Rotational levels of ¹³⁸Ba¹²⁷I up to J = 80

For the ²Σ⁺ state of ¹³⁸Ba¹²⁷I, with electron spin ignored, let ρ = r/(3.142 Å) > 0 be the scaled bond length and z = 1 − 1/ρ. At rotational quantum number J, in cm⁻¹,

H_J = 0.02584(−d²/dρ² + J(J + 1)/ρ²) + V, V = 207800z² − 295000z³ − 306000z⁴ + 256000z⁵ + 21000000z⁶.

The constant B = 0.02584 belongs to the reduced mass 66.088 u. V was fitted to CCSD(T)/def2-TZVPP energies from 2.86 to 3.50 Å (rms error 0.6 cm⁻¹ about its unrounded minimum) and made to keep a single well outside that range; the rounded numbers define H_J.

Bound the lowest eigenvalue E(J) for J ≤ 80, and the rotational constant B₀ = 0.02584⟨1/ρ²⟩ of the J = 0 state. All claims are about this model, not about experiment.

Bounds, including the coefficients of linear ones, the range of B₀'s percentage change and any figure marked "at least", are rounded outwards (lower ones down, upper ones up). Gaps and percentages come from the printed numbers.

By Sturm's theorem V ≥ 167500z² for all z < 1. The right side is Kratzer's potential, 167500/ρ² − 335000/ρ + 167500. Its 1/ρ² term joins the centrifugal one, leaving a Coulomb problem at any J. With g = 167500/0.02584 = 6482198.14 and n = ½ + √(g + (J + ½)²),

E(J) ≥ 167500·(1 − g/n²).

At J = 0, n = 2546.516181 and E ≥ 65.7; at J = 80, n = 2547.788439 and E ≥ 232.9. The curve 168000(z − 0.0003)² − 1, also under V and with its own g = 6501547.99, gives a lower bound β on the next level when n is raised by 1.

Trial functions ρ^p exp(−bρ) have rational moments. For J = 0 take p = 2832.1 and b = 2830, so that (5664.2 − k)⟨zᵏ⁺¹⟩ = (4.2 − 2k)⟨zᵏ⟩ + k⟨zᵏ⁻¹⟩ and ⟨z⟩ = 0.000741, ⟨z²⟩ = 0.000176867, ⟨z³⟩ = 2.68×10⁻⁷, ⟨z⁴⟩ = 9.36×10⁻⁸, ⟨z⁵⟩ = 1.27×10⁻¹⁰ and ⟨z⁶⟩ = 8.26×10⁻¹¹. The kinetic energy is 0.02584·2830²/5663.2 = 36.5429 and ⟨V⟩ = 36.7529 − 0.0791 − 0.0287 + 3×10⁻⁵ + 0.0017. The sum ε, rounded up below, is an upper bound, and with the variance σ² Temple's lower bound is ε − σ²/(β − ε).

J | Kratzer's bound | p | b | ε | σ² | β | Temple's bound
0 | 65.7 | 2832.1 | 2830 | 73.190 | 2.87 | 196.3 | 73.166
20 | 76.6 | 2832.2 | 2830 | 84.029 | 2.86 | 207.2 | 84.004
40 | 108.1 | 2832.64 | 2830 | 115.505 | 2.86 | 238.6 | 115.481
60 | 160.2 | 2833.36 | 2830 | 167.600 | 2.86 | 290.6 | 167.576
80 | 232.9 | 2829.35 | 2825 | 240.284 | 2.87 | 363.2 | 240.259

At J = 80 the gap between the bounds, relative to the rotational energy 167.1, is 4.4% with Kratzer's curve (200 ms) and 0.015% with Temple's (80 ms, given β). Mixing in the powers ρ^(p−2) to ρ^(p+2) gives [240.276698, 240.276704], or 3.6×10⁻⁶% (4 ms, given β, p and b), and with ρ^(p−4) to ρ^(p+4) the gap is 6.0×10⁻⁷% (7 ms). Those nine functions give 73.183279 ≤ E(0) ≤ 73.183280, 84.021606 ≤ E(20) ≤ 84.021607, 115.497923 ≤ E(40) ≤ 115.497924, 167.593370 ≤ E(60) ≤ 167.593371 and 240.276702 ≤ E(80) ≤ 240.276703.

H_J is linear in λ = J(J + 1), so E is a minimum of linear functions and concave in λ. It lies above the chord from λ = 0 to 6480, and below the line given by the J = 0 trial function, whose ⟨1/ρ²⟩ is 5660²/(5664.2·5663.2). For all 81 values of J at once,

73.183 + 0.025786λ ≤ E(J) ≤ 73.19 + 0.0258063λ.

At J = 40 (λ = 1640) this reads 115.47204 ≤ E ≤ 115.512332. The chord loses 0.026 there, against 7.4 for Kratzer's curve.

B₀ is the slope at λ = 0, so it lies between the slopes of the chords on either side. The operator is just as well defined for the unphysical λ = ±¼. Thirteen functions give E ≥ 73.17682761155 at λ = −¼, E ≤ 73.18327933512 at 0 and E ≥ 73.18973105827 at ¼, so 0.0258068926 ≤ B₀ ≤ 0.0258068943. Zero-point motion thus changes the rotational constant of ¹³⁸Ba¹²⁷I by −0.1282% to −0.1281%. Dunham's first-order estimate, with ω = 2√(0.02584·207800) and a₁ = −295000/207800 − 2, is B + 3B²(1 + a₁)/ω = 0.0258069283, too high by at least 3.3×10⁻⁸.

Concavity also makes the rigid rotor E(0) + B₀λ an upper bound. Its certified excess, beside the usual centrifugal estimate (0.02584²/207800)λ², is:

J | excess | estimate
20 | [0.0005668, 0.0005697] | 0.00056681
40 | [0.0086588, 0.0086637] | 0.0086423
60 | [0.0431349, 0.0431432] | 0.0430429
80 | [0.135240, 0.135254] | 0.134924

At J = 80 the estimate is too low by at least 0.00031.

Gaps and ratios use the printed bounds unless stated. Intermediate decimals and uncertified values are each rounded from full precision.